A stack of four layers of electrons

Fermions with the Coulomb interaction fill parallel planes, each with density 1/(πr_s²) and a neutralizing background in that plane, with no tunnelling. In Hartree units, we bound the ground-state energy per particle, ε, for d = 0.5, 1.5 and 2.

Layer | Height z | Charge | r_s | Flavours | Principal masses
1 | 0 | −1 | 0.8 | 2 | 0.5
2 | d | −1 | 0.6 | 6 | 0.5, 2
3 | 2d | −1 | 1 | 2 | 1, 5
4 | 3d | −1 | 0.8 | 2 | 1

Bounds on ε are rounded outwards (lower ones down, upper ones up). Gaps and the trial's gain come from the printed numbers.

A layer with ν flavours has kinetic energy at least t = 1/(ν m r_s²), and its Fermi sea has the exchange energy −8/(3π√ν r_s), with m the masses' geometric mean and exchange reduced by the ellipse. From above, each layer is independently a sea, a polarized sea or a crystal (a polarized determinant of Gaussians on a triangular lattice). Let x be its share of the particles.

Layer | Share x | t | Exchange | Best state | Kinetic | Potential
1 | 225/994 | 1.5625 | −0.750 | sea | 1.5625 | −0.7503
2 | 400/994 | 0.4630 | −0.561 | sea | 0.4630 | −0.5607
3 | 144/994 | 0.2236 | −0.577 | polarized | 0.4472 | −0.8157
4 | 225/994 | 0.7812 | −0.750 | sea | 0.7813 | −0.7503
So Σxt = 0.7492 and ε ≤ 0.099.

From below (Onsager, Lieb–Narnhofer), smear each charge of layer i, and its background, over a ball of radius Rᵢ, and let zᵢⱼ be the layers' distances. By Newton's theorem that can only lower repulsion. The smeared energy is positive, once the self-energies 3x/(5R) are added. A sheet's potential is −2πn|z|, so unsmearing the backgrounds costs xᵢ⟨|zᵢⱼ + h − h′| − zᵢⱼ⟩/r_s,j² for each ordered pair of layers, h and h′ being heights in their balls. Within a layer that's 18xR/(35r_s²). For hollow shells 3/5 and 18/35 become 1/2 and 2/3.

d = 0.5 | 1 | 2 | 3 | 4
R | 0.64 | 0.55 | 0.63 | 0.73
R/r_s | 0.80 | 0.92 | 0.63 | 0.91
self-energy | 0.2122 | 0.4390 | 0.1380 | 0.1860
own background | 0.1164 | 0.3162 | 0.0469 | 0.1328
The overlap 1–2 (0.64 + 0.55 > 0.5) costs 0.0383, 2–3 (0.55 + 0.63 > 0.5) costs 0.0236, 3–4 (0.63 + 0.73 > 0.5) costs 0.0232, 2–4 (0.55 + 0.73 > 1) costs 0.0004 and 1–3 (0.64 + 0.63 > 1) costs 0.0001. So ε ≥ 0.7492 − 0.9752 − 0.6123 − 0.0856, which certifies −0.924.

d = 1.5 | 1 | 2 | 3 | 4
R | 0.86 | 0.65 | 1.06 | 0.86
R/r_s | 1.1 | 1.1 | 1.1 | 1.1
self-energy | 0.1579 | 0.3715 | 0.0820 | 0.1579
own background | 0.1564 | 0.3737 | 0.0790 | 0.1564
The overlap 3–4 (1.06 + 0.86 > 1.5) costs 0.0002. The remaining overlaps 1–2 and 2–3 together cost less than 0.0001. So ε ≥ 0.7492 − 0.7693 − 0.7655 − 0.0003, which certifies −0.786.

d = 2 | 1 | 2 | 3 | 4
R | 0.86 | 0.65 | 1.08 | 0.86
R/r_s | 1.1 | 1.1 | 1.1 | 1.1
self-energy | 0.1579 | 0.3715 | 0.0805 | 0.1579
own background | 0.1564 | 0.3737 | 0.0805 | 0.1564
No two layers' balls overlap. So ε ≥ 0.7492 − 0.7678 − 0.7670, which certifies −0.786.

ε ≥ | d = 0.5 | d = 1.5 | d = 2
equal shells | −1.012 (R = 0.49) | −0.872 (R = 0.62) | −0.872 (R = 0.62)
unequal shells | −0.997 | −0.846 | −0.846
unequal balls | −0.924 | −0.786 | −0.786
best gap/0.650, the trial's gain over Σxt | 157% | 136% | 136%